Confining the equilibrium size of ²E′ in three electrons on three charges 5/4 (equilateral triangle)

Three electrons move in the continuum around fixed point charges: X(1), X(2) and X(3) form an equilateral triangle of side R. In atomic units Ĥ = h₁ + h₂ + h₃ + 1/r₁₂ + 1/r₁₃ + 1/r₂₃ + C/R, with h = −∇²/2 − (5/4)/r_X(1) − (5/4)/r_X(2) − (5/4)/r_X(3). Here C/R is the centres' exact repulsion, so C is 3·(25/16)/1 = 4.6875. The point group is D3h, with X(1) at (0.58, 0, 0)R, X(2) at (−0.29, 0.50, 0)R and X(3) at (−0.29, −0.50, 0)R. E(R) is the lowest level in ²E′ (transforming like x). Where is its minimum, with the shape held fixed?

Bounds are rounded outwards (lower ones down, upper ones up), and each chord's constant term comes from its rounded slope. Gaps and the percentage come from the printed numbers, and the gaps are rounded up.

At each size, h is replaced by certified lower bounds on its levels, and 1/r₁₂ by the smaller (Q r₁₂ Q)⁻¹ on a set Q of orbital pairs. That is Bazley's lower bound on E, and it also gives a ρ below the next level. A normalized ψ of K correlated Gaussians gives the upper bound λ, with residual r = (Ĥ − λ)ψ. For a shift c that makes Ĥ + c positive, (Ĥ − E)(Ĥ − ρ)/(Ĥ + c) ≥ 0. This weighted form of Temple's inequality puts E within the gap μ(ρ + c)/(ρ − λ) of λ, for a certified μ ≥ ⟨r|(Ĥ + c)⁻¹|r⟩, rounded up far enough to cover the rounding of λ. An uncertified scan with a small basis locates the well and guides the choice of sizes. At R = 2.18, where ρ = −1.998 and c = 7.85:

K | λ | weighted gap
16 | −2.321 | 0.0187·5.852/0.323 ≤ 0.339
32 | −2.328 | 0.00576·5.852/0.330 ≤ 0.103
64 | −2.3303 | 0.00181·5.852/0.3323 ≤ 0.0319
128 | −2.33096 | 0.000431·5.852/0.33296 ≤ 0.00758

The well's lowest upper bound is U = −2.33096, at R = 2.18. Other sizes, each with its own c, can do with fewer Gaussians where they lie well above that:

R | Bazley | ρ | K | λ | weighted gap | best lower bound L | seconds
0.5 | 0.6283 | 0.719 | 16 | 0.719 | no bound | 0.6283 | 16
1.15 | −2.0981 | −1.856 | 128 | −2.0366 | 0.000692·7.968/0.1806 ≤ 0.0306 | −2.0672 | 200
1.65 | −2.3359 | −2.004 | 128 | −2.2917 | 0.000642·6.656/0.2877 ≤ 0.0149 | −2.3066 | 180
1.85 | −2.3591 | −2.037 | 128 | −2.3190 | 0.000519·6.03/0.2820 ≤ 0.0111 | −2.3301 | 180
2.18 | −2.3653 | −1.998 | 128 | −2.33096 | 0.000431·5.852/0.33296 ≤ 0.00758 | −2.33854 | 190
2.8 | −2.3381 | −2.000 | 128 | −2.31812 | 0.000318·5.726/0.31812 ≤ 0.00573 | −2.32385 | 180
3.15 | −2.3220 | −2.004 | 128 | −2.31035 | 0.000245·5.608/0.30635 ≤ 0.00449 | −2.31484 | 190
3.5 | −2.3152 | −2.002 | 128 | −2.30591 | 0.000174·5.759/0.30391 ≤ 0.00330 | −2.30921 | 150
3.65 | −2.3120 | −1.997 | 128 | −2.30495 | 0.000144·5.819/0.30795 ≤ 0.00273 | −2.30768 | 170
3.8 | −2.3101 | −1.992 | 128 | −2.30443 | 0.000122·5.875/0.31243 ≤ 0.00230 | −2.30673 | 160
4.05 | −2.3091 | −1.982 | 128 | −2.30433 | 9.59×10⁻⁵·5.961/0.32233 ≤ 0.00178 | −2.30611 | 150
4.3 | −2.3113 | −1.974 | 128 | −2.30490 | 8.27×10⁻⁵·5.736/0.33090 ≤ 0.00144 | −2.30634 | 160
5 | −2.3112 | −1.943 | 128 | −2.308090 | 3.74×10⁻⁵·5.92/0.365090 ≤ 0.000607 | −2.308697 | 160

Scaling lengths by R turns R²Ĥ into a kinetic energy plus R times a fixed potential, so R²E is concave and lies above its chords. Between sizes a and b, R²(E − U) is therefore at least its own chord less |U|(R − a)(b − R). Give each size with L > U the reach w = R√((L − U)/|U|), rounded down. By Cauchy–Schwarz, E stays above U between two sizes whose reaches add up to more than the step between them:

R | L − U | w | w + next w, against the step
0.5 | 2.95926 | 0.563 | 0.949 > 0.65
1.15 | 0.26376 | 0.386 | 0.554 > 0.5
1.65 | 0.02436 | 0.168 | 0.2035 > 0.2
1.85 | 0.00086 | 0.0355 | —
2.18 | −0.00758 | no reach | —
2.8 | 0.00711 | 0.154 | 0.415 > 0.35
3.15 | 0.01612 | 0.261 | 0.599 > 0.35
3.5 | 0.02175 | 0.338 | 0.702 > 0.15
3.65 | 0.02328 | 0.364 | 0.751 > 0.15
3.8 | 0.02423 | 0.387 | 0.805 > 0.25
4.05 | 0.02485 | 0.418 | 0.859 > 0.25
4.3 | 0.02462 | 0.441 | 0.929 > 0.7
5 | 0.022263 | 0.488 | —

For small R, uniting the centres and dropping the electrons' repulsion (1s² 2s, charge 15/4) gives E ≥ −15.8203125 + 4.6875/R, which is at least −0.20 up to R = 0.3. Its reach there is 0.286, and 0.849 > 0.2 joins it to R = 0.5. Over R ≤ 5, then, E is lowest between R = 1.85 and 2.8 (±20%), which proves a local minimum. The chords there, rounded down to R²E ≥ 9.62215 − 9.51185R and 13.86951 − 11.46018R, keep E above −2.3508 and −2.3674, so that minimum is in [−2.3674, −2.33096]. E is at least −2.30611 at R = 4.05 and down to −2.308090 or less at 5, so a barrier separates the well from the latter size. Scaling a trial function of kinetic energy T from its own size a gives E(R) ≤ T(a/R)² + (λ − T)(a/R). That is weakest between R = 4.3 and 5, where T = 2.3188 and 2.3341, and keeps E below −2.292 all the way. So the barrier is between 0.02485 and 0.0754 high. Bazley's bounds alone first exceed U at R = 1.15 and 3.15, going outwards.